Inner projections for two charged anyons with statistics parameter 1/2 in a trap

Two anyons in a plane gain the phase exp(iπα), α = 1/2, on exchange, and their wavefunction vanishes at contact. They have H = ½(p₁² + p₂² + r₁² + r₂²) + V in oscillator units, with V = 5/r at distance r. E is the third level with relative angular momentum −2 + α and an unexcited centre of mass.

Bounds are rounded outwards (lower ones down, upper ones up). Gaps come from the printed numbers.

Write the state as f(r) times the free r^(3/2) exp(−r²/4). On f, H = 7/2 + K + V, and means ⟨…⟩ have the weight r⁴ exp(−r²/2). Here Krᵏ = k rᵏ − k(k + 3) rᵏ⁻², so Kr = −4/r + r, Kr² = −10 + 2r² and Kr³ = −18r + 3r³. Its levels are 0, 2, 4, 6, 8, … ⟨Krᵏ⟩ = 0 and ⟨r⟩ = μ = (8/3)√(2/π) ≈ 2.127692 give ⟨r⁻¹⟩ = (1/4)μ, ⟨r²⟩ = 5, ⟨r³⟩ = 6μ, ⟨r⁴⟩ = 35, ⟨r⁵⟩ = 48μ, ⟨r⁶⟩ = 315, ⟨r⁷⟩ = 480μ, ⟨r⁸⟩ = 3465 and ⟨r⁹⟩ = 5760μ.

Schwarz's inequality gives V ≥ |g⟩⟨g|/⟨g²/V⟩ for any g. Choosing g = (K − ε)f makes this weaker repulsion solvable: it lifts as many of K's levels above ε as the quadratic form G = ⟨fg⟩ + ⟨g²/V⟩ has negative directions. Try f = 1 − (2/5)r² + (1/35)r⁴, with Kf = 4 − (8/5)r² + (4/35)r⁴ and 1/V = r/5:
⟨f²⟩ = ⟨1 − (4/5)r² + (38/175)r⁴ − (4/175)r⁶ + (1/1225)r⁸⟩ = 1 − 4 + 38/5 − 36/5 + 99/35 = 8/35
⟨rf²⟩ = ⟨r − (4/5)r³ + (38/175)r⁵ − (4/175)r⁷ + (1/1225)r⁹⟩ = μ − (24/5)μ + (1824/175)μ − (384/35)μ + (1152/245)μ = (433/1225)μ.
So G ≈ 0.15041(ε − 4)² − 0.22857(ε − 4), negative from 4.000 to 5.520. Hence E − 7/2 ≥ 5.519.

At ε = 5.999, one of three levels must be lifted:
f = 1 + 1.45r − 1.63r² + 0.325r³
g = −5.8/r + 10.301 − 13.09855r + 6.51837r² − 0.974675r³
⟨fg⟩ ≈ ⟨−5.8/r + 1.891 + 11.2919r − 31.150158r² + 33.175423r³ − 16.295251r⁴ + 3.7071905r⁵ − 0.31676938r⁶⟩ ≈ −0.9004
⟨g²/V⟩ ≈ ⟨6.728/r − 23.89832 + 51.610756r − 69.093884r² + 63.43394r³ − 38.168529r⁴ + 13.604561r⁵ − 2.5413169r⁶ + 0.18999827r⁷⟩ ≈ 0.8839.
G ≈ −0.0165 < 0, so E − 7/2 ≥ 5.999. Bazley's projection on 3, 4, 8, 16 and 32 of K's eigenfunctions gives 6.000, 6.034, 6.0487, 6.05192 and 6.05264.

Building f from the first n of 1, r, r², …, with Rayleigh–Ritz in the same, encloses E − 7/2. Gaps are relative to V's shift of this level, about 2.05.
n | lower | upper | gap | time
6 | 6.05211 | 6.05309 | 0.048% | 20 ms
8 | 6.05287423534 | 6.05287423542 | 3.9×10⁻⁹% | 30 ms
So 9.55287423534 ≤ E ≤ 9.55287423542.